H₄³⁺ as a rectangle, lowest π state: a lower bound from the local energy, built term by term

An electron moves around these fixed nuclei, with positions (x, y, z) in bohr:
  1: charge 1 at (4.2, 3, 0)
  2: charge 1 at (4.2, −3, 0)
  3: charge 1 at (−4.2, 3, 0)
  4: charge 1 at (−4.2, −3, 0)
E is the lowest level that is odd in z. In atomic units, without the constant repulsion between the nuclei, H = −∇²/2 + V, where V is the sum over the nuclei of −(charge)/(distance from the nucleus). The lowest such state is χ = z times a positive function, as it has no nodes beyond those that its symmetry forces. Since ∇²χ = 0, ∇²(χf) = χΔf, where Δf = ∇²f + 2∇χ·∇f/χ.
A variational calculation with many Gaussians gives E ≈ −0.5362 (computed). The task is to prove a lower bound without a basis set.

Terms that are alike share a coefficient, and are written as sums:
  Σ is over all the nuclei
  Σ_K is over the pairs (1, 2) and (3, 4), 6.0 apart
  Σ_L is over the pairs (1, 3) and (2, 4), 8.4 apart
  Σ_M is over the pairs (1, 4) and (2, 3), 10 apart
Inside a sum, a is the electron's distance from the first nucleus and b from the second. So |∇a| = 1 and Δa = 4/a, and c = ∇a·∇b is the cosine of the angle between the directions to the two nuclei. Also r² = x² + y² + z².

The local energy of φ = χ exp(−S) is
  W = Hφ/φ = V + ΔS/2 − |∇S|²/2.
For any state ψ of this symmetry, integration by parts gives ⟨ψ|H − W|ψ⟩ = ∫|∇ψ − ψ∇φ/φ|²/2 ≥ 0, so E ≥ inf W (Barta's inequality). Here S must be finite inside the region. It may have cusps, but no kink across a surface, which would add a delta function to W. W is concave in the coefficients of S, so optimizing them is a convex problem with one constraint for each configuration, and only a few constraints are active. Adding a multiple of f to S changes W at the rate Δf/2 − ∇S·∇f. It can raise the best bound by at most its coefficient times the sum of these rates, weighted by the active constraints' Lagrange multipliers. Limits are for ε → 0⁺. Where W diverges, the constraint is that its leading coefficient is not negative, and the rates are those of that coefficient. The rates use the printed coefficients. Multipliers and optimized values are only computed. The multipliers add up to 1, apart from those where W diverges, and negligible ones are left out. “Proved” means that W ≥ the bound was verified for all configurations by interval arithmetic on boxes, with 1/r as a coordinate far away, and with each pole bounded through its coefficient. Proved bounds are rounded down, and the gaps and their percentages come from the bounds and E as printed.

Start with S = α Σ(a), a product of orbitals on all the nuclei. W's poles at the nuclei must not be negative, so α ≥ 1/2. But far away all the ∇a are parallel, so |∇S|² tends to at least 4, and the best bound is only −2. S needs each cusp only near its own nucleus.

Each new term comes from a scan of simple ones, with additive constants sized from the variational calculation. Every candidate in turn is added, with all the coefficients roughly optimized, and one is picked by how close its bound comes to the computed E, with a penalty for a long formula. The other candidates shown are sampled afterwards, favouring those that gain, but leaving out any that beat it or nearly tie. Pairs of the candidates shown are tried too, though some may be skipped. A pair is kept only if it looks clearly better than those tried that include the term picked and have no tiny coefficient. The search also tries dropping a term that it added earlier, or changing any additive constant in it. These tries are reported only when they are adopted.

Round 1. About 120 candidates are tried for a term βf, including these:
  f = Σ_M(ln(50 + ab)), Δf = Σ_M(4a/(b(50 + ab)) + 4b/(a(50 + ab)) + 2c/(50 + ab) − a²/(50 + ab)² − b²/(50 + ab)² − 2abc/(50 + ab)²).
  f = 1/(50 + r²), Δf = 8r²/(50 + r²)³ − 10/(50 + r²)².
  f = Σ_L((a − b)²/(a + b)²), Δf = Σ_L(8(a − b)/(a(a + b)²) − 8(a − b)/(b(a + b)²) + 4(1 − c)/(a + b)² − 8(a − b)²/(a(a + b)³) − 8(a − b)²/(b(a + b)³) + 12(1 + c)(a − b)²/(a + b)⁴).
  f = ln(Σ(1/(10 + a)⁴)), for which, with m for the sum, ∇m = Σ((−4/(10 + a)⁵)∇a), Δm = Σ(20/(10 + a)⁶ − 16/(a(10 + a)⁵)) and Δf = Δm/m − |∇m|²/m².
  f = ln(Σ(exp(−0.25a))), for which, with m for the sum, ∇m = Σ((−0.25 exp(−0.25a))∇a), Δm = Σ((0.0625 − 1/a) exp(−0.25a)) and Δf = Δm/m − |∇m|²/m².
  f = Σ_L((a − b)²), Δf = Σ_L(20 − 8a/b − 8b/a − 4c).
  f = Σ_L(1/(a² + b²)), Δf = Σ_L(−20/(a² + b²)² + 8a²/(a² + b²)³ + 8b²/(a² + b²)³ + 16abc/(a² + b²)³).
With all the coefficients optimized again:
  f | best β | bound
  Σ_M(ln(50 + ab)) | 3.3 | −0.597
  1/(50 + r²) | no gain (meaning under about 1% of what is left to gain)
  Σ_L((a − b)²/(a + b)²) | −1.7 | −0.666
  ln(Σ(1/(10 + a)⁴)) | −2.3 | −0.563
  ln(Σ(exp(−0.25a))) | −2.9 | −0.546
  Σ_L((a − b)²) | −0.019 | −0.722
  Σ_L(1/(a² + b²)) | no gain
Keep ln(Σ(exp(−0.25a))), so that S = α Σ(a) + β ln(Σ(exp(−0.25a))).
With β = −2.9 and α = 0.03, E ≥ −0.547 is proved, which leaves a gap of 0.011 to the computed E.
At the optimum, the active constraints are:
  (1) (2.53, 0, 3.26), 4.7 from nuclei 1 and 2: multiplier 0.83
  (2) (5.9, 3.9, 0), 1.9 from nucleus 1: multiplier 0.17

Round 2. About 110 candidates are tried for a term γf, including these:
  f = Σ_K((a − b)²/(a + b)²), Δf = Σ_K(8(a − b)/(a(a + b)²) − 8(a − b)/(b(a + b)²) + 4(1 − c)/(a + b)² − 8(a − b)²/(a(a + b)³) − 8(a − b)²/(b(a + b)³) + 12(1 + c)(a − b)²/(a + b)⁴).
  f = Σ_M(1/(a² + b²)), Δf = Σ_M(−20/(a² + b²)² + 8a²/(a² + b²)³ + 8b²/(a² + b²)³ + 16abc/(a² + b²)³).
  f = Σ(1/(10 + a²)), Δf = Σ(8a²/(10 + a²)³ − 10/(10 + a²)²).
  f = y²/√(5 + r²), Δf = −9y²/((5 + r²)√(5 + r²)) + 3r²y²/((5 + r²)²√(5 + r²)) + 2/√(5 + r²).
  f = Σ_K(ab/(1 + a + b)), Δf = Σ_K(4a/(b(1 + a + b)) + 4b/(a(1 + a + b)) + 2c/(1 + a + b) − 2a(3 + c)/(1 + a + b)² − 2b(3 + c)/(1 + a + b)² + 4ab(1 + c)/(1 + a + b)³).
  f = Σ_K(1/(a + b)), Δf = Σ_K(−4/(a(a + b)²) − 4/(b(a + b)²) + 4(1 + c)/(a + b)³).
  f = Σ(ln(3 + a)), Δf = Σ(4/(a(3 + a)) − 1/(3 + a)²).
With all the coefficients optimized again:
  f | rates at (1), (2) | weighted sum | best γ | bound
  Σ_K((a − b)²/(a + b)²) | 0.020, −0.019 | 0.013 | 0.063 | −0.5461
  Σ_M(1/(a² + b²)) | 0.0000053, 0.0015 | 0.00026 | 1.3 | −0.5466
  Σ(1/(10 + a²)) | 0.0025, −0.0013 | 0.0019 | 2.3 | −0.5432
  y²/√(5 + r²) | 0.21, −0.25 | 0.13 | 0.014 | −0.5455
  Σ_K(ab/(1 + a + b)) | 0.0062, −0.18 | −0.025 | −0.056 | −0.5461
  Σ_K(1/(a + b)) | 0.0015, 0.0077 | 0.0026 | 0.99 | −0.5446
  Σ(ln(3 + a)) | 0.00097, −0.087 | −0.014 | −0.27 | −0.5438
Keep Σ(1/(10 + a²)), so that S = α Σ(a) + β ln(Σ(exp(−0.25a))) + γ Σ(1/(10 + a²)).
With γ = 2.4, β = −3.2 and α = 0.0253, E ≥ −0.5434 is proved, which leaves a gap of 0.0072.
At the optimum, the active constraints are:
  (1) (2.1, 0, 4.2), 5.6 from nuclei 1 and 2: multiplier 0.66
  (2) (2.1, 0, 0), 3.7 from nuclei 1 and 2: multiplier 0.19
  (3) (5.62, 3.74, 0), 1.6 from nucleus 1: multiplier 0.15

Round 3. About 110 candidates are tried for a term δf, including these:
  f = Σ_M(ln(a² + b²)), Δf = Σ_M(20/(a² + b²) − 4a²/(a² + b²)² − 4b²/(a² + b²)² − 8abc/(a² + b²)²).
  f = z²/(50 + r²), Δf = 6/(50 + r²) − 18z²/(50 + r²)² + 8r²z²/(50 + r²)³.
  f = Σ_M(1/(a² + b²)).
  f = ln(Σ(a)), for which, with m for the sum, ∇m = Σ((1)∇a), Δm = Σ(4/a) and Δf = Δm/m − |∇m|²/m².
  f = y²/(50 + r²)², Δf = 2/(50 + r²)² − 36y²/(50 + r²)³ + 24r²y²/(50 + r²)⁴.
  f = Σ_M(ab/(a + b)), Δf = Σ_M(4a/(b(a + b)) + 4b/(a(a + b)) + 2c/(a + b) − 2a(3 + c)/(a + b)² − 2b(3 + c)/(a + b)² + 4ab(1 + c)/(a + b)³).
One more from the sample is left out, because its weighted sum of rates is unreliable.
With all the coefficients optimized again:
  f | rates at (1), (2), (3) | weighted sum | best δ | bound
  Σ_M(ln(a² + b²)) | −0.035, 0.32, −0.19 | 0.0092 | 0.022 | −0.5432
  z²/(50 + r²) | −0.035, 0.055, 0.031 | −0.008 | −0.062 | −0.5429
  Σ_M(1/(a² + b²)) | 0.00074, −0.0049, 0.0015 | −0.00022 | no gain
  ln(Σ(a)) | −0.0145, 0.0798, −0.0357 | 0.00024 | no gain
  y²/(50 + r²)² | 0.00019, 0.00034, −0.00011 | 0.00017 | 20 | −0.5407
  Σ_M(ab/(a + b)) | −0.149, 0.343, 0.125 | −0.014 | −0.045 | −0.5428
Keep y²/(50 + r²)², so that S = α Σ(a) + β ln(Σ(exp(−0.25a))) + γ Σ(1/(10 + a²)) + δy²/(50 + r²)².
With δ = 20, γ = 2.3, β = −3.28 and α = 0.019, E ≥ −0.541 is proved, which leaves a gap of 0.0048.
At the optimum, the active constraints are:
  (1) (2.1, 0, 4.2), 5.6 from nuclei 1 and 2: multiplier 0.63
  (2) (3.7, 4.5, 1), 1.9 from nucleus 1: multiplier 0.25
  (3) (2.1, 0, 0), 3.7 from nuclei 1 and 2: multiplier 0.12

Round 4. About 110 candidates are tried for a term ηf, including these:
  f = Σ_K((a − b)²/(a + b)²).
  f = Σ_M((a − b)⁴), Δf = Σ_M(16(a − b)³/a − 16(a − b)³/b + 24(1 − c)(a − b)²).
  f = Σ_L(1/(a² + b²)).
  f = Σ(ln(3 + a)).
With all the coefficients optimized again:
  f | rates at (1), (2), (3) | weighted sum | best η | bound
  Σ_K((a − b)²/(a + b)²) | 0.0114, −0.0593, 0.0538 | −0.0012 | no gain
  Σ_M((a − b)⁴) | 170, −1500, 450 | −210 | −0.0000015 | −0.5406
  Σ_L(1/(a² + b²)) | 0.0010, 0.00035, −0.0037 | 0.00027 | 0.59 | −0.5406
  Σ(ln(3 + a)) | −0.048, 0.0023, 0.19 | −0.0069 | −0.37 | −0.5390
Keep Σ(ln(3 + a)), so that S = α Σ(a) + β ln(Σ(exp(−0.25a))) + γ Σ(1/(10 + a²)) + δy²/(50 + r²)² + η Σ(ln(3 + a)).
With η = −0.37, δ = 23, γ = 0.3, β = −3.28 and α = 0.048, E ≥ −0.5392 is proved, which leaves a gap of 0.0030.
At the optimum, the active constraints are:
  (1) (1.7, 0, 0), 3.9 from nuclei 1 and 2: multiplier 0.35
  (2) (4.3, 5.5, 0), 2.5 from nucleus 1: multiplier 0.33
  (3) (3.1, 0, 4.8), 5.8 from nuclei 1 and 2: multiplier 0.32

Round 5. About 100 candidates are tried for a term ζf, including these:
  f = Σ_K(ab/(a + b)), Δf = Σ_K(4a/(b(a + b)) + 4b/(a(a + b)) + 2c/(a + b) − 2a(3 + c)/(a + b)² − 2b(3 + c)/(a + b)² + 4ab(1 + c)/(a + b)³).
  f = Σ_K((a − b)²), Δf = Σ_K(20 − 8a/b − 8b/a − 4c).
  f = Σ_M(1/(a² + b²)).
  f = Σ_M((a − b)²), Δf = Σ_M(20 − 8a/b − 8b/a − 4c).
  f = Σ_L(ab/(10 + a + b)), Δf = Σ_L(4a/(b(10 + a + b)) + 4b/(a(10 + a + b)) + 2c/(10 + a + b) − 2a(3 + c)/(10 + a + b)² − 2b(3 + c)/(10 + a + b)² + 4ab(1 + c)/(10 + a + b)³).
  f = Σ_K(ln(a² + b²)), Δf = Σ_K(20/(a² + b²) − 4a²/(a² + b²)² − 4b²/(a² + b²)² − 8abc/(a² + b²)²).
With all the coefficients optimized again:
  f | rates at (1), (2), (3) | weighted sum | best ζ | bound
  Σ_K(ab/(a + b)) | 0.326, −0.172, −0.206 | −0.0086 | no gain
  Σ_K((a − b)²) | 3.2, −8.6, 1.5 | −1.2 | −0.0011 | −0.53831
  Σ_M(1/(a² + b²)) | −0.0056, 0.0013, 0.0011 | −0.0012 | −0.86 | −0.53864
  Σ_M((a − b)²) | 6.7, −8.0, 3.0 | 0.67 | 0.0016 | −0.53827
  Σ_L(ab/(10 + a + b)) | 0.29, −0.24, −0.16 | −0.029 | −0.073 | −0.53805
  Σ_K(ln(a² + b²)) | 0.35, −0.20, −0.12 | 0.018 | 0.0054 | −0.53897
Keep Σ_L(ab/(10 + a + b)), so that S = α Σ(a) + β ln(Σ(exp(−0.25a))) + γ Σ(1/(10 + a²)) + δy²/(50 + r²)² + η Σ(ln(3 + a)) + ζ Σ_L(ab/(10 + a + b)).
With ζ = −0.07, η = −0.37, δ = 30, γ = 0.55, β = −3.415 and α = 0.055, E ≥ −0.53807 is proved, which leaves a gap of 0.0019.

In all, S = 0.055 Σ(a) − 3.415 ln(Σ(exp(−0.25a))) + 0.55 Σ(1/(10 + a²)) + 30y²/(50 + r²)² − 0.37 Σ(ln(3 + a)) − 0.07 Σ_L(ab/(10 + a + b))
gives E ≥ −0.53807. The gap is 0.35% of the binding energy, −E.